Ising model on the rock-salt lattice, with J₁, J₂, W and h

The infinite rock-salt lattice consists of the integer points (x, y, z), of type A where x + y + z is even and B where it is odd, with metric R² = x² + y² + z². Each site has a spin σ = ±1, and H = Σ J σᵢσⱼ + Σ W σᵢσⱼσₖ − Σ h σᵢ, counting each pair once, with couplings labelled by symmetry class. W acts on every image of the right triangle (0,0,0), (1,0,0), (1,1,0) (6 per site).

class | R² | example | pairs per site
1 | 1 | (0,0,0) to (1,0,0), A–B | 3
2 | 2 | (0,0,0) to (1,1,0), A–A | 3

Bound the ground-state energy per site, E₀, for (J₁, J₂, W, h) = (10, 2, 4, 85), (−6, 2, 1, 9) and (10, 8, 1, 17).

With spatial averages M = ⟨σ⟩, C = ⟨σᵢσⱼ⟩ and T = ⟨σᵢσⱼσₖ⟩, the energy per site is E = 3J₁C₁ + 3J₂C₂ + 6WT − (1/2)hM_A − (1/2)hM_B. An inequality that holds in every state of a small cluster can be averaged over all the cluster's symmetry images. That makes it a linear constraint on these moments in any configuration, periodic or not. Below, a, b, c, … are the values on a cluster's sites, in order, and brackets give the classes of their pairs. Each step adds a constraint that the last optimum violates, and minimizes E again. The steps were picked from a wider search, with the final certificate known.

For (10, 2, 4, 85), E = −(85/2)M_A − (85/2)M_B + 30C₁ + 6C₂ + 24T. Term by term, E ≥ −145 at the moments (M_A, M_B, C₁, C₂, T) = (1, 1, −1, −1, −1).
On the pair a (0,0,0), b (1,0,0) [types AB; in class 1], L₁ = ⟨(1−a)(1−b)⟩ = 1 − M_A − M_B + C₁ ≥ 0. It was −2 at the last optimum; now linear programming gives E ≥ −85 at (1, 1, 1, −1, −1).
On (0,0,0), (1,1,0) [types AA; in class 2], L₂ = ⟨(1−a)(1−b)⟩ = 1 − 2M_A + C₂ ≥ 0. It was −2; now E ≥ −73 at (1, 1, 1, 1, −1).
On the right triangle a (0,0,0), b (1,0,0), c (1,1,0) [types ABA; ac in class 2; abc in T], ⟨(1−a)(1−b)(1+c) + (1+a)(1−b)(1−c)⟩ = 2 − 2M_B − 2C₂ + 2T, so L₃ = 1 − M_B − C₂ + T ≥ 0. It was −2; now E ≥ −145/2 at (0, 1, 0, −1, −1).
On (0,0,0), (1,1,0), (1,0,1) [types AAA; all pairs in class 2], ⟨(a+b+c)²⟩ = 3 + 6C₂ ≥ 1, as the sum is odd, so L₄ = 1 + 3C₂ ≥ 0. It was −2; now E ≥ −193/3 at (1/3, 1/3, −1/3, −1/3, −1).
On the tetrahedron a (0,0,0), b (1,0,0), c (1,1,0), d (1,0,1) [types ABAA; ab, bc, bd in class 1; ac, ad, cd in 2], ⟨(a+b+c+d−1)²⟩ = 5 − 6M_A − 2M_B + 6C₁ + 6C₂ ≥ 1, so L₅ = 2 − 3M_A − M_B + 3C₁ + 3C₂ ≥ 0. It was −4/3; now E ≥ −170/3 at (1/3, 1, 1/3, −1/3, −1/3).
On the regular tetrahedron a (0,0,0), b (1,1,0), c (1,0,1), d (0,1,1) [types AAAA; all pairs in class 2], ⟨(a+b+c+d−1)²⟩ = 5 − 8M_A + 12C₂ ≥ 1, so L₆ = 1 − 2M_A + 3C₂ ≥ 0. It was −2/3; now E ≥ −109/2 at (1/2, 1/2, 0, 0, −1/2).
The certificate is E + 109/2 = (51/4)L₁ + 3L₂ + 24L₃ + (23/4)L₅ + (13/4)L₆, in which no term is negative. From above, a search of periodic cells suggests σ = −1 only at (0,0,0), (1,1,1), with periods (2,0,0), (0,2,0), (0,0,2) (8-site cell). Per cell 12 of 24 and 12 of 24 pairs are antiparallel, which matches the optimum, so E₀ = −109/2.
Relative to the ordering energy (a uniformly random configuration’s energy minus this one’s), 109/2, the gap went 166%, 56%, 34%, 33%, 18%, 4.0%, 0, and dropping one constraint reopens it to 19% (L₁), 3.7% (L₂), 34% (L₃), 11% (L₅) or 4.0% (L₆). For general couplings the multipliers are (3h − 6J₁ − 36W)/4 on L₁, (3W − 3J₂)/2 on L₂, 6W on L₃, (6J₁ + 12W − h)/4 on L₅ and (6J₂ + h − 6J₁ − 6W)/4 on L₆. Varying W alone, the proof holds for 25/12 ≤ W ≤ 65/12. Below 25/12 the structure is beaten by σ = −1 only at (0,0,0), with periods (2,0,0), (0,2,0), (0,0,2) (8-site cell), with moments (1/2, 1, 1/2, 0, 0).

For (−6, 2, 1, 9), E = −(9/2)M_A − (9/2)M_B − 18C₁ + 6C₂ + 6T. With L₁ to L₆, E ≥ −55/2 at (0, 1/3, 1, −1/3, −1).
On the sites of L₁, L₇ = ⟨(1+a)(1−b)⟩ = 1 + M_A − M_B − C₁ ≥ 0. It was −1/3; now E ≥ −27 at (1/5, 1/5, 1, −1/5, −1).
On (0,0,0), (1,0,0), (1,1,0) [types ABA; ab, bc in 1; ac in 2], (a−b+c)² ≥ 1 gives L₈ = 1 − 2C₁ + C₂ ≥ 0. It was −6/5; now E ≥ −18 at (1, −1, 1, 1, −1).
On (0,0,0), (1,0,0), (1,1,0) [types ABA; ab, bc in 1; ac in 2; abc in T], L₉ = ⟨(1−a)(1+b)(1−c)⟩ = 1 − 2M_A + M_B − 2C₁ + C₂ + T ≥ 0. It was −4; now E ≥ −63/4 at (1/2, 1, 1/2, 0, 0).
The certificate is E + 63/4 = (33/8)L₃ + (3/8)L₆ + (57/8)L₈ + (15/8)L₉ + (9/4)(1 − M_B). Take σ = −1 only at (0,0,0), with periods (2,0,0), (0,2,0), (0,0,2) (8-site cell). Per cell 6 of 24 and 12 of 24 pairs are antiparallel, which matches the optimum, so E₀ = −63/4.
Relative to the ordering energy, 63/4, the gap went 75%, 71%, 14%, 0, and dropping one constraint reopens it to 2.9% (L₃), 1.6% (L₆) or 14% (L₉). Dropping just L₈ costs nothing. As M_A = 1/2 + (3/4)L₃ + (1/4)L₆ + (3/4)L₈ − (3/4)L₉ − (3/2)(1 − M_B), any configuration within ε of E₀ has 1/2 − (2/3)ε ≤ M_A ≤ 1/2 + (2/3)ε.

For (10, 8, 1, 17), E = −(17/2)M_A − (17/2)M_B + 30C₁ + 24C₂ + 6T. With L₁ to L₉, E ≥ −362/9 at (−7/9, 1/3, −1, −1/3, −1).
On the sites of L₈, (a+b+c)² ≥ 1 gives L₁₀ = 1 + 2C₁ + C₂ ≥ 0. It was −4/3; now E ≥ −233/9 at (−1/9, 1/3, −1/3, −1/3, −1).
On a (0,0,0), b (1,0,0), c (0,1,0), d (1,1,0), e (0,0,1), f (1,0,1), g (0,1,1) [types ABBABAA], add these lines, whose means follow the arrows:
  2a → 2M_A
  bd + bf + cd + cg + ef + eg → 6C₁
  2(df + dg + fg) → 6C₂
  abd + abf + acd + acg + aef + aeg → 6T
Over 2⁷ states the least sum is −4, so L₁₁ = 2 + M_A + 3C₁ + 3C₂ + 3T ≥ 0. It was −28/9; now E ≥ −23 at (−1/3, 1, −1/3, −1/3, 1/9).
On the sites of L₉, L₁₂ = ⟨(1−a)(1−b)(1−c)⟩ = 1 − 2M_A − M_B + 2C₁ + C₂ − T ≥ 0. It was −4/9; now E ≥ −119/6 at (−1/2, 5/6, −1/3, −1/3, 1/6).
On the sites of L₂, L₁₃ = ⟨(1+a)(1+b)⟩ = 1 + 2M_A + C₂ ≥ 0. It was −1/3; now E ≥ −349/18 at (−1/3, 8/9, −2/9, −1/3, 0).
On the sites of L₉, L₁₄ = ⟨(1+a)(1−b)(1+c)⟩ = 1 + 2M_A − M_B − 2C₁ + C₂ − T ≥ 0. It was −4/9; now E ≥ −77/4 at (−1/2, 1, −1/2, 0, 0).
The certificate is E + 77/4 = (77/16)L₁₁ + (519/64)L₁₂ + (9/8)L₁₃ + (21/64)L₁₄ + (1/16)(1 − M_B). Take σ = −1 only at (0,0,0), (1,1,0), (1,0,1), with periods (2,0,0), (0,2,0), (0,0,2) (8-site cell). Per cell 18 of 24 and 12 of 24 pairs are antiparallel, which matches the optimum, so E₀ = −77/4.
Relative to the ordering energy, 77/4, the gap went 109%, 34%, 19%, 3.0%, 0.72%, 0, and dropping one constraint reopens it to 34% (L₁₁), 16% (L₁₂) or 0.72% (L₁₄). Dropping just L₁₃ costs nothing. The simpler choice of σ = −1 only at (0,0,0), with periods (1,0,1), (1,0,−1), (0,2,0) (4-site cell) has moments (0, 1, 0, −1/3, −1/3), so the certificate's nonzero term is L₁₃ = 2/3, and it lies (9/8)·(2/3) = 3/4 above the lower bound.

The searches whose results were kept took 2 s.